Charge transfer with four strictly correlated electrons on 7 sites of a square lattice

A finite lattice model has four electrons, at most one per site. The sites are A (0,0), B (2,0), C (0,1), D (1,1), E (3,1), F (1,2), G (2,2):

  A   B
  C D   E
    F G

The Coulomb pair energy 100/r is rounded to w = 100, 71, 50, 45, 35, 33, 32 at squared distances r² = 1, 2, 4, 5, 8, 9, 10. For 0 ≤ x ≤ 0.5 the mean occupations are ρ = A 0.1 + x, B 1 − x, C 0.1 + x, D 0.6, E 0.7 − x, F 0.5 + x, G 1 − x. A plan is a mixture of configurations (lists of occupied sites) with these means, and V(x) is the least mean repulsion of any plan.

The pair energies are
   B   C   D  E   F   G
A 50 100  71 32  45  35
B     45  71 71  45  50
C        100 33  71  45
D            50 100  71
E                45  71
F                   100

Lower bounds. For a potential u on the sites, let c be the least of repulsion minus summed u over the 35 configurations. Averaging over a plan gives V(x) ≥ c + Σ u_i ρ_i(x), a line of slope u_A + u_C + u_F − u_B − u_E − u_G. Each u below is optimal at the stated x, and a configuration that attains c is in brackets.
1. At x = 0, u = (0, 57, 31, 112, 57, 110, 112) has c = 325 − 279 = 46 (ABFG) and Σuρ = 334.2 − 85x, so V ≥ 380.2 − 85x.
2. At x = 0.5, u = (79, 39, 129, 155, 0, 129, 79) has c = 356 − 376 = −20 (ABCF) and Σuρ = 296.3 + 219x, so V ≥ 276.3 + 219x.
3. Lines 1 and 2 cross at x ≈ 0.34, where u = (0, 39, 34, 115, 21, 89, 76) has c = 348 − 230 = 118 (ABDG) and Σuρ = 246.6 − 13x, so V ≥ 364.6 − 13x.
4. Lines 1 and 3 cross at x ≈ 0.22, where u = (0, 54, 31, 112, 36, 89, 91) has c = 348 − 257 = 91 (ABDG) and Σuρ = 285 − 61x, so V ≥ 376 − 61x.
5. Lines 2 and 3 cross at x ≈ 0.38, where u = (24, 39, 58, 139, 0, 113, 79) has c = 382 − 315 = 67 (ABDF) and Σuρ = 266.1 + 77x, so V ≥ 333.1 + 77x.
6. Lines 1 and 4 cross at x ≈ 0.18, where u = (0, 54, 31, 112, 54, 107, 109) has c = 325 − 270 = 55 (ABFG) and Σuρ = 324.6 − 79x, so V ≥ 379.6 − 79x.
7. Lines 3 and 4 cross at x ≈ 0.24, where u = (0, 39, 31, 112, 21, 89, 76) has c = 348 − 227 = 121 (ABDG) and Σuρ = 244.5 − 16x, so V ≥ 365.5 − 16x.

Upper bounds. At both ends, and wherever the highest line changes, a plan attains it:
x = 0: 0.5 BDEG + 0.2 BEFG + 0.1 ABFG + 0.1 BCFG + 0.1 BDFG costs 0.5·384 + 0.2·382 + 0.1·325 + 0.1·356 + 0.1·437 = 380.2.
Lines 1 and 6, x = 0.6/6 = 0.1: 0.4 BDEG + 0.2 ABFG + 0.2 BCFG + 0.1 BDEF + 0.1 DEFG costs 0.4·384 + 0.2·325 + 0.2·356 + 0.1·382 + 0.1·437 = 371.7.
Lines 6 and 4, x = 3.6/18 = 0.2: 0.3 BCFG + 0.2 ADEG + 0.2 BDEF + 0.1 ABFG + 0.1 BDEG + 0.1 BDFG costs 0.3·356 + 0.2·330 + 0.2·382 + 0.1·325 + 0.1·384 + 0.1·437 = 363.8.
Lines 4 and 7, x = 10.5/45 = 7/30: 1/3 BCFG + 7/30 ADEG + 7/30 BDEF + 0.1 BDFG + 1/15 ABFG + 1/30 ABDG costs (1/3)·356 + (7/30)·330 + (7/30)·382 + 0.1·437 + (1/15)·325 + (1/30)·348 = 10853/30.
Lines 7 and 3, x = 0.9/3 = 0.3: 0.4 BCFG + 0.2 ADEF + 0.1 ABDG + 0.1 ADEG + 0.1 BDEF + 0.1 BDFG costs 0.4·356 + 0.2·343 + 0.1·348 + 0.1·330 + 0.1·382 + 0.1·437 = 360.7.
Lines 3 and 5, x = 31.5/90 = 0.35: 0.4 BCFG + 0.35 ADEF + 0.1 ABDG + 0.1 BDFG + 0.05 BCDG costs 0.4·356 + 0.35·343 + 0.1·348 + 0.1·437 + 0.05·382 = 360.05.
Lines 5 and 2, x = 56.8/142 = 0.4: 0.4 BCFG + 0.3 ADEF + 0.1 ABDF + 0.1 ADFG + 0.1 BCDG costs 0.4·356 + 0.3·343 + 0.1·382 + 0.1·422 + 0.1·382 = 363.9.
x = 0.5: 0.2 ADEF + 0.2 ADFG + 0.2 BCDF + 0.2 BCFG + 0.1 ABCF + 0.1 ACFG costs 0.2·343 + 0.2·422 + 0.2·432 + 0.2·356 + 0.1·356 + 0.1·396 = 385.8.
Mixing neighbouring plans attains it in between, so V is exact throughout. Its greatest sag below its end-to-end chord is 24.07, and relative to that the largest gap was 37% with 2 lines, 11% with 3 or 4, 1.9% with 5 and 0.78% with 6.

At a kink two potentials are optimal, so their difference stops a combination of counts n from fluctuating:
x | slope | in every optimal plan
0.1 | −85 → −79 | n(ACD) = 1
0.2 | −79 → −61 | n(EFG) = 2
7/30 | −61 → −16 | n(BEG) = 2
0.3 | −16 → −13 | n(CD) = 1
0.35 | −13 → 77 | 15n(E) + 8n(B) + 7n(G) = 15, and also n(BE) = 1
0.4 | 77 → 219 | 71n(C) + 55n(A) + 16n(DF) = 87, and also n(AC) = 1
For any bias b between 77 and 219, V(x) − bx is least at x = 0.4.